Exactly solvable pieces for the spin-1/2 Heisenberg model on the trellis lattice, J = (1/3, 1, −1)

Spins 1/2 sit on the infinite trellis lattice (3³.4²). Its 2D cell has two sites (A1, A2), and A1(1,0) is A1 shifted by (1,0) cells. Each cell's five bonds form three symmetry classes:
class 1, J₁ = 1/3: A1–A1(1,0), A2–A2(1,0) (making chains)
class 2, J₂ = 1: A1–A2, A1–A2(1,0) (making chains)
class 3, J₃ = −1: A1–A2(0,1) (making dimers)
H = Σ J Sᵢ·Sⱼ counts each bond once, with ħ = 1. Bound the ground-state energy per site, e.

Decimal bounds are rounded outwards (lower ones down, upper ones up). Gaps and percentages come from the printed numbers.

Let cₖ be the mean of ⟨S·S⟩ over class k. The classes have 1, 1 and 1/2 bonds per site, so e = (1/3)c₁ + c₂ − (1/2)c₃. An operator inequality on a small piece, averaged over its symmetry copies, constrains c₁, c₂ and c₃ in any state. Minimizing e under such constraints gives a lower bound. A piece's sites are numbered as listed, and a sum of spins shares its letter with its quantum number.

Single bonds allow −3/4 ≤ c₁, c₂, c₃ ≤ 1/4, so e ≥ −9/8, with the optimum c = (−3/4, −3/4, 1/4).

Stars.
(a) On the two-arm star {A1, A2, A2(1,0)}, K = S₂+S₃ and T = S₁+K give S₁·K = (1/2)T(T+1) − (1/2)K(K+1) − 3/8, with minimum −1 at (K, T) = (1, 1/2) (next 0 at (0, 1/2), then 1/2 at (1, 3/2)). Its two bonds of class 2 give 2c₂ ≥ −1, which the last optimum's −3/2 violates.
(b) On the three-arm star {A1, A2, A1(1,0), A2(1,0)}, K = S₂+S₃+S₄ and T = S₁+K give S₁·K = (1/2)T(T+1) − (1/2)K(K+1) − 3/8, with minimum −5/4 at (K, T) = (3/2, 1) (next −3/4 at (1/2, 0), then 1/4 at (1/2, 1)). Its bonds 1–3 (class 1) and 1–2, 1–4 (class 2) give c₁ + 2c₂ ≥ −5/4, which the last optimum's −9/4 violates.
By c₃ ≤ 1/4, (a) and (b), e = (1/2)(−c₃) + (1/6)(2c₂) + (1/3)(c₁ + 2c₂) ≥ −1/8 − 1/6 − 5/12 = −17/24, now at c = (−1/4, −1/2, 1/4).

Simplices.
(c) On the triangle {A1, A2, A2(1,0)}, T = S₁+S₂+S₃ gives S₁·S₂ + S₁·S₃ + S₂·S₃ = (1/2)T(T+1) − 9/8, with minimum −3/4 at T = 1/2 (next 3/4 at 3/2). Its bonds 2–3 (class 1) and 1–2, 1–3 (class 2) give c₁ + 2c₂ ≥ −3/4, which the last optimum's −5/4 violates.
By c₃ ≤ 1/4, (a) and (c), e = (1/2)(−c₃) + (1/6)(2c₂) + (1/3)(c₁ + 2c₂) ≥ −1/8 − 1/6 − 1/4 = −13/24, now at c = (1/4, −1/2, 1/4).

Complete multipartite pieces.
(d) On the square {A1, A2, A1(−1,0), A2(1,0)} (opposite corners first), K = S₁+S₂, L = S₃+S₄ and T = K+L give K·L = (1/2)T(T+1) − (1/2)L(L+1) − (1/2)K(K+1), with minimum −2 at (K, L, T) = (1, 1, 0) (next −1 at (1, 1, 1)). Its bonds 1–3, 2–4 (class 1) and 1–4, 2–3 (class 2) give 2c₁ + 2c₂ ≥ −2, which the last optimum's −1/2 satisfies.
They gain nothing, as c = (1/4, −1/2, 1/4) still satisfies both inequalities kept for these pieces. The other is 2c₁ + 2c₃ ≥ −2, from equal weights on the square {A1, A2(1,1), A1(1,0), A2(0,1)} (opposite corners first).

Pieces with weighted inner bonds gain nothing, as c = (1/4, −1/2, 1/4) still satisfies all 30 inequalities kept for these pieces, which aren't listed here.

Trial states give upper bounds.
Point the spins in a plane, with A1 at 0°, A2 at 135°, and turn them by 90° and 225° per cell along the two axes. Then c₁ = (1/4)cos 90°, c₂ = (1/4)cos 135° and c₃ = (1/4)cos 0°, so e ≤ −0.3017.
Put A2 down and A1 up, reversing with each step along the second axis. Then 0 of 2, 2 of 2 and 0 of 1 bonds are antiparallel, so c = (1/4, −1/4, 1/4) and e ≤ −7/24 < −0.2916.
On each antiparallel bond, with i up and j down, now apply exp(−2iθ SˣᵢSʸⱼ), and write s = sin θ, u = cos θ. These gates commute, and a partner of spin S shortens a site's mean spin by u^(2S). Summing 2S over a site's partners gives m = 2. With g = uᵐ⁻¹, a gated bond's ⟨S·S⟩ is multiplied by gᵢgⱼ + s(gᵢ + gⱼ), and any other's by u^(2S) for each partner that its ends don't share:
  c₁ = (1/4)u²
  c₂ = −(1/4)u² − (1/2)su
  c₃ = (1/4)u⁴
At s = 0.45, c ≈ (0.1994, −0.4003, 0.1590) and e ≤ −0.4133.
Or isolate the bond {A1, A2}, repeated in every cell. Rotation-averaged ground states make all other bonds vanish. So e ≤ (−3/4)/2 = −3/8 = −0.375.

Each row keeps the pieces above it, except in the last column. Gaps run from the exact fractions above to the −0.4133 of the gated state, relative to its magnitude.
pieces added | inequalities kept for these pieces (the strongest for each left side) | e ≥ | gap | e ≥ from these and single bonds
single bonds | 6 | −1.1250 | 172% | −1.1250
stars | 13 | −0.7084 | 71% | −0.7084
simplices | 1 | −0.5417 | 31% | −0.5417
complete multipartite pieces | 2 | −0.5417 | 31% | −0.9584
pieces with weighted inner bonds | 30 | −0.5417 | 31% | −0.5417
The last column also rests on:
  2c₁ + 4c₂ ≥ −3/2, from weights 2 (3–4) and 1 (1–3, 1–4, 2–3, 2–4) on the braced square {A1(−1,0), A2(1,0), A1, A2}
  for simplices, e = (1/6)(−c₁) + (1/2)(−c₃) + (1/2)(c₁ + 2c₂) ≥ −1/24 − 1/8 − 3/8 = −13/24
  for complete multipartite pieces, e = (2/3)c₂ + (1/2)(−c₃) + (1/6)(2c₁ + 2c₂) ≥ −1/2 − 1/8 − 1/3 = −23/24
  for pieces with weighted inner bonds, e = (1/6)(−c₁) + (1/2)(−c₃) + (1/4)(2c₁ + 4c₂) ≥ −1/24 − 1/8 − 3/8 = −13/24
Of the inequalities kept in all rows together, 40 aren't printed above, as no bound in the table needs them.

So −0.5417 ≤ e ≤ −0.4133. The gated state leaves slack 0.0910 in c₃ ≤ 1/4, 0.1994 in (a) and 0.1488 in (c). Multiplied by 1/2, 1/6 and 1/3, that is 35%, 26% and 39% of the gap of 0.1284. With e ≤ −0.4133, single bonds and the lettered inequalities force c₁ ≥ −0.521; −0.500 ≤ c₂ ≤ −0.114; c₃ ≥ −0.007.